Lower bounds from spin-reflection positivity for [14]annulene in the Hubbard model

The molecule is C₁₄H₁₄, with the SMILES C1=CC=CC=CC=CC=CC=CC=C1. Its 14 carbons, numbered in that order, have one π orbital each, and the 14 bonds are 1–2–…–14 and 1–14. The Hamiltonian is H = −t Σ hᵢⱼ + U Σ nᵢ↑nᵢ↓, where hᵢⱼ = Σσ (c†ᵢσ cⱼσ + h.c.) hops along a bond. Here t = 1 and U = 2, so energies are in units of t.

E(M) is the lowest energy of this finite lattice model with 14 π electrons and Sᶻ = M, that is, with total spin at least M. We certify these energies and the spin gap.

Bounds are rounded outwards (lower ones down, upper ones up), unless marked ≈. Differences and percentages come from the printed numbers, and errors marked < are rounded up.

Atoms 1, 3, 5, 7, 9, 11 and 13 form one sublattice, against seven in the other, and we start from half the difference, M = 0. Exchange particles and holes for the down spins, with a sign on one sublattice. A state becomes a 3432×3432 matrix W, indexed by the occupations a of seven up electrons and b of seven down holes. H acts as L(W) = TW + WT + D∘W, where T is the spinless hopping, ∘ multiplies entries, and D(a, b) = 14 − 2a·b. The cross term is minus a Gram matrix.

Replacing a Hermitian W by |W| can't raise that term and changes no other, so some lowest state has W₀ ⪰ 0 (Lieb). If W ≻ 0 and L(W) ⪰ eW, then E(0) tr(W₀W) = tr(W₀L(W)) ≥ e tr(W₀W). This matrix form of Barta's bound needs only 3432×3432 factorizations for 11,778,624 amplitudes. The Hückel levels are ±2, ±1.802 (twice), ±1.247 (twice) and ±0.445 (twice). W = 1 has L(W) = 2T, so the lowest seven give e ≈ 2×(−8.988) = −17.976. The best determinant found gives −10.99986 and a converged Lanczos vector −11.95434. Errors below are measured from the latter, as shares of the correlation energy between the two, 0.95448.

The matrix exp(−βT) is a projected spin-density-wave state, and multiplying its entries by exp(−gD), a Gutzwiller factor, keeps it positive. With tr W² = 1 and δ = 10⁻⁷ added to the diagonal, the largest e and the Rayleigh quotient bracket E(0) (a dash is below −100):

β | g = 0 | g = 0.1 | g = 0.2
0.5 | [−13.2, −9.4] | [−13.7, −8.7] | [−14.2, −7.7]
1 | [−70, −11.10] | [−14.1, −11.22] | [−12.79, −10.8]
3 | [–, −11.04] | [−35, −11.72] | [−26, −11.893]

The best lower bound here, at β = 1 and g = 0.2, errs by 88%, and the best upper bound, at β = 3 and g = 0.2, by 6.4%. The latter state's own lower bound is worse than that of W = 1. Lanczos vectors grown from W = 1 needn't be positive, so δ is tuned for their lower bounds.

steps | least eigenvalue of W | δ | E(0) ≥ | error | E(0) ≤ | error
8 | −0.01 | 0.03 | −12.69 | 77% | −11.407 | 57%
16 | −7×10⁻⁴ | 0.01 | −13.74 | 187% | −11.9523 | 0.21%
32 | −2×10⁻⁷ | 3×10⁻⁵ | −11.969 | 1.5% | −11.95434 | <0.002%

After 67 Lanczos steps, W's eigenvalues begin 0.882, 0.249, 0.145, 0.145 and 0.111, and 140 of the 3432 are below 10⁻⁷. With δ = 10⁻⁹ it proves −11.95435 ≤ E(0) ≤ −11.95434, in 230 s. Other sectors go the same way.

M | size of W | free electrons | E(M) ≥ | E(M) ≤ | E(M) − E(M − 1)
0 | 3432 | −17.976 | −11.9544 | −11.9543 | –
1 | 3003 | −17.086 | −11.4263 | −11.4262 | [0.5280, 0.5282]
2 | 2002 | −16.196 | −10.6421 | −10.6420 | [0.7841, 0.7843]
3 | 1001 | −13.702 | −9.0017 | −9.0016 | [1.6403, 1.6405]
4 | 364 | −11.208 | −7.1535 | −7.1534 | [1.8481, 1.8483]
5 | 91 | −7.604 | −4.8684 | −4.8683 | [2.2850, 2.2852]
6 | 14 | −4.000 | −2.4743 | −2.4742 | [2.3940, 2.3942]
7 | 1 | 0.000 | 0.0000 | 0.0000 | [2.4742, 2.4743]

So the ground state is a singlet, and the lowest state of higher spin is 0.5280 to 0.5282 above it, against 0.890 for free electrons.